A quantum dot of 16 unit cubes in three layers

Layer 1:
· · · · ·
· A · · ·
B C · · ·
· · · · ·

Layer 2:
· · D · ·
· E F · ·
· G H I J
· · K L ·

Layer 3:
· · · · ·
· · · · ·
· · M N ·
· · O P ·

Layers are stacked along z, with x to the right and y up the page. Bound the lowest eigenvalue λ of the continuum −∇² in the union of A to P, with ψ = 0 on its surface. Is the seven-point finite-difference eigenvalue a bound here?

Bounds are rounded outwards (lower ones down, upper ones up). Gaps come from the printed bounds.

Enlarging the dot lowers λ, so the enclosing 5×4×3 box gives λ ≥ π²(1/25 + 1/16 + 1/9) ≥ 2.108. The ball of the same volume 16, with a radius just under 1.5632, lies lower too (Faber–Krahn), so λ ≥ π²/1.5632² ≥ 4.038. Along a wall-to-wall chord of length ℓ, the kinetic energy is at least π²/ℓ² per unit probability. Summed over the axis-parallel chords through a point, 1/ℓ² is 1/16 + 1/16 + 1/4 = 3/8 in H; 1/16 + 1/4 + 1/4 = 9/16 in G, I and K; 1/4 + 1/4 + 1/4 = 3/4 in C, E, L, M, N, O and P; 1/16 + 1/4 + 1 = 21/16 in F; 1/4 + 1/4 + 1 = 3/2 in A; 1/16 + 1 + 1 = 33/16 in D and J; and no less in B. So λ ≥ 3π²/8 ≥ 3.701.

A plane section, which costs at least its own lowest level (certified separately), can replace two of the chords. Each cube then pays for its section and for the chord normal to it.

normal | sections and their lower bounds | a cheapest cube | λ ≥
x | DFHKMO 4.69; ACEG, ILNP 4.93; B, J 19.73 | H: 4.69 + π²/16 | 5.30
y | BCGHIJMN 4.46; KLOP 4.93; AEF 9.58; D 19.73 | H: 4.46 + π²/16 | 5.07
z | DEFGHIJKL 3.54; MNOP 4.93; ABC 9.58 | E: 3.54 + π²/4 | 6.00

The inscribed 2×2×2 box HIKLMNOP gives λ ≤ 3π²/4 ≤ 7.403. A better trial state mixes the normalized ground states of four boxes, each extended by zero: u₁ on HIKLMNOP (2×2×2, level 7.403), u₂ on EFGH (2×2×1, level 14.81), u₃ on DFHK (1×4×1, level 20.36) and u₄ on GHIJ (4×1×1, level 20.36). Where they overlap, (∫uᵢuⱼ, ∫∇uᵢ·∇uⱼ) is (0.0608, −0.150) for u₁u₂; (0.216, 1.21) for u₁u₃; (0.305, 1.70) for u₁u₄; (0.509, 6.60) for u₂u₃; (0.360, 4.67) for u₂u₄; (0.335, 3.74) for u₃u₄. These are rounded to the safe side, and ψ = 50u₁ + 3u₂ + u₃ + 2u₄ has ∫ψ² ≥ 2623.554 and ∫|∇ψ|² ≤ 19269.19, so λ ≤ 7.345.

Hersch's method gives each shared face its own number p, and adds p∫ψ² over that face to the energy on one side and −p∫ψ² on the other, which changes nothing in total. Each cube then separates into intervals with these Robin coefficients at their ends (∞ at walls), and λ is at least the lowest cube's level. The table gives each interval's two coefficients and its ground state, with rounded constants and coordinates measured within the cube, and adds up the exact levels, each rounded down.

cube | x ends: ground state | y | z | level ≥
A | (∞, ∞): sin(πx) | (−0.9, ∞): sin(0.542(1−y)) | (∞, −1.9): sinh(1.80z) | 9.86 + 0.29 − 3.24 = 6.91
B | (∞, −3.6): sinh(3.59x) | (∞, ∞): sin(πy) | (∞, ∞): sin(πz) | −12.93 + 9.86 + 9.86 = 6.79
C | (3.6, ∞): sin(2.53(1−x)) | (∞, 0.9): sin(1.99y) | (∞, −1.9): sinh(1.80z) | 6.39 + 3.97 − 3.24 = 7.12
D | (∞, ∞): sin(πx) | (−3.6, ∞): sinh(3.59(1−y)) | (∞, ∞): sin(πz) | 9.86 − 12.93 + 9.86 = 6.79
E | (∞, −0.3): sin(1.35x) | (−1, ∞): (1−y) | (1.9, ∞): sin(2.27(1−z)) | 1.82 + 5.14 = 6.96
F | (0.3, ∞): sin(1.74(1−x)) | (−2.4, 3.6): sinh(2.39(1−y) + 0.80) | (∞, ∞): sin(πz) | 3.03 − 5.73 + 9.86 = 7.16
G | (∞, −1.7): sinh(1.55x) | (∞, 1): sin(2.03y) | (1.9, ∞): sin(2.27(1−z)) | −2.42 + 4.11 + 5.14 = 6.83
H | (1.7, 0.4): cos(1.25x − 0.94) | (0.3, 2.4): sin(1.30(1−y) + 0.50) | (∞, 0.6): sin(1.88z) | 1.55 + 1.69 + 3.53 = 6.77
I | (−0.4, 3.6): sin(0.909(1−x) + 0.25) | (0.3, ∞): sin(1.74(1−y)) | (∞, 0.3): sin(1.74z) | 0.82 + 3.03 + 3.03 = 6.88
J | (−3.6, ∞): sinh(3.59(1−x)) | (∞, ∞): sin(πy) | (∞, ∞): sin(πz) | −12.93 + 9.86 + 9.86 = 6.79
K | (∞, 0): sin(πx/2) | (∞, −0.3): sin(1.35y) | (∞, 0): sin(πz/2) | 2.46 + 1.82 + 2.46 = 6.74
L | (0, ∞): cos(πx/2) | (∞, −0.3): sin(1.35y) | (∞, 0.1): sin(1.63z) | 2.46 + 1.82 + 2.66 = 6.94
M | (∞, 0.1): sin(1.63x) | (0.3, ∞): sin(1.74(1−y)) | (−0.6, ∞): sin(1.05(1−z)) | 2.66 + 3.03 + 1.10 = 6.79
N | (−0.1, ∞): sin(1.50(1−x)) | (0.2, ∞): sin(1.69(1−y)) | (−0.3, ∞): sin(1.35(1−z)) | 2.26 + 2.85 + 1.82 = 6.93
O | (∞, 0): sin(πx/2) | (∞, −0.3): sin(1.35y) | (0, ∞): cos(πz/2) | 2.46 + 1.82 + 2.46 = 6.74
P | (0, ∞): cos(πx/2) | (∞, −0.2): sin(1.43y) | (−0.1, ∞): sin(1.50(1−z)) | 2.46 + 2.05 + 2.26 = 6.77

Hence λ ≥ 6.74, set by K and O, which beats the planes' 6.00. Subdividing tightens this. Each row below uses the optimal p on its grid for the lower bound, and Rayleigh–Ritz with piecewise triquadratic functions for the upper one. Graded parts grow as 1:3:5 from both ends.

parts per side | numbers p | functions | lower | upper | gap/upper | time
1 | 22 | 47 | 6.84 | 7.28 | 6.0% | 10 ms
2 equal | 280 | 655 | 7.01 | 7.20 | 2.6% | 60 ms
4 equal | 2656 | 6623 | 7.092 | 7.174 | 1.1% | 0.5 s
4 graded | 2656 | 6623 | 7.113 | 7.169 | 0.78% | 0.5 s
6 graded | 9432 | 24047 | 7.137 | 7.165 | 0.39% | 4.0 s

On a box, the seven-point Laplacian always underestimates λ. On this region it gives, in floating point:

spacing | inner points | eigenvalue | verdict
1/2 | 47 | 6.968 | too low
1/3 | 233 | 7.119 | too low
1/4 | 655 | 7.160 | inside the enclosure
1/6 | 2591 | 7.178 | too high
1/8 | 6623 | 7.179 | too high

It errs on both sides, so it is no bound of either kind.